He⁺ in a 120° wedge of a ball with a Robin wall: Temple and Lehmann bounds

In atomic units, H = −½∇² − 2/r acts in the 3D continuum region r < 4, 0 < φ < 2π/3, with ∂ψ/∂r = 0.25ψ at r = 4 and ψ = 0 on the flat part of the boundary. The wave function is regular at r = 0. Enclose E, the lowest level with the angular factor (sin θ)^(3/2) sin(3φ/2). Levels are counted within that sector.

Bounds, including intermediate ones, are rounded outwards (lower ones down, upper ones up). Gaps and percentages come from the printed numbers.

If E < ρ ≤ E₂, the second level, then (H − E)(H − ρ) ≥ 0. That gives Temple's E ≥ ⟨H⟩ − variance/(ρ − ⟨H⟩) whenever ⟨H⟩ < ρ. A polynomial with one node whose local energy Hψ/ψ is proved to exceed 0.263 shows that E₂ does too. Rounding down, take ρ = 0.26.

The angular factor is an eigenfunction of the angular Laplacian with eigenvalue −15/4. Put r = 4x and write the radial function as r^(3/2) f(x). On 0 < x < 1,
  Hf = [−x f″ − 5f′ − 16f]/(32x).
The measure is x⁵ dx, and f needs f′(1) = −½f(1). The first three basis functions are
  f₁ = 3 − x,  Hf₁ = −(43/32)/x + 1/2
  f₂ = 5x − 3x²,  Hf₂ = −(25/32)/x − 11/8 + (3/2)x
  f₃ = 7x² − 5x³,  Hf₃ = −21/8 − (7/32)x + (5/2)x²
i, j | ⟨fᵢ, fⱼ⟩ | ⟨fᵢ, Hfⱼ⟩ | ⟨Hfᵢ, Hfⱼ⟩
1, 1 | 43/56 | −2713/6720 | 13783/61440
1, 2 | 61/84 | −503/1344 | 90523/430080
2, 2 | 83/120 | −29/84 | 17093/86016
1, 3 | 49/72 | −793/2304 | 42239/215040
2, 3 | 323/495 | −727/2304 | 8069/43008
3, 3 | 409/660 | −905/3168 | 13369/73728

Alone, f₁ has ⟨H⟩ = −2713/5160 ≈ −0.5258 and variance 0.01571. Subtracting 0.01571/0.7858 ≈ 0.0200 gives E ≥ −0.5458.
The 2×2 secular equation 169280ε² + 34824ε − 31065 = 0 has roots −0.54341 and 0.33771 (rounded up), so E ≤ −0.54341. Lehmann's vector, which maximizes the Temple bound, is near
  f = 3f₁ − f₂ = 9 − 8x + 3x²,
  Hf = −(13/4)/x + 23/8 − (3/2)x,
with ⟨H⟩ = −11647/21808 ≈ −0.5341 and variance 0.008996. Subtracting 0.008996/0.7941 ≈ 0.0113 gives E ≥ −0.5454.
The 3×3 secular equation ε³ − 1.70109ε² − 0.700081ε + 0.285452 ≈ 0 has roots −0.54492, 0.26434 and 1.9817 (rounded up), so E ≤ −0.54492. Lehmann's vector is near
  f = f₁ − 5f₂ + 2f₃ = 3 − 26x + 29x² − 10x³,
  Hf = (41/16)/x + 17/8 − (127/16)x + 5x²,
with ⟨H⟩ ≈ −0.5091 and variance 0.02789. Subtracting 0.02789/0.7691 ≈ 0.0363 gives E ≥ −0.5454.

More polynomials close the gap, which is given relative to Δ = E₂ − E ≈ 0.808:
functions | Ritz upper | Temple with Ritz's vector | Lehmann lower | gap/Δ | seconds
1 | −0.525 | −0.546 | −0.546 | 0.026 | 0.002
2 | −0.5434 | −0.5482 | −0.5454 | 0.0025 | 0.002
3 | −0.54492 | −0.54585 | −0.54532 | 5.0e-4 | 0.003
4 | −0.545066 | −0.545139 | −0.545134 | 8.4e-5 | 0.004
6 | −0.54507311 | −0.54507326 | −0.54507324 | 1.6e-7 | 0.005
8 | −0.545073122926 | −0.545073122995 | −0.545073122979 | 6.6e-11 | 0.009

At ρ = 0.26, raising the lower bound from −0.54532 to −0.545073122979 closes 62% of the 3-function gap.

Local-energy bounds on the same level with ∂ψ/∂r = −σψ at r = 4:
σ | lower | upper
0 | −0.43439 | −0.43438
0.2 | −0.37146 | −0.37145
2 | −0.18586 | −0.18585
∞ (ψ = 0) | −0.09992 | −0.09991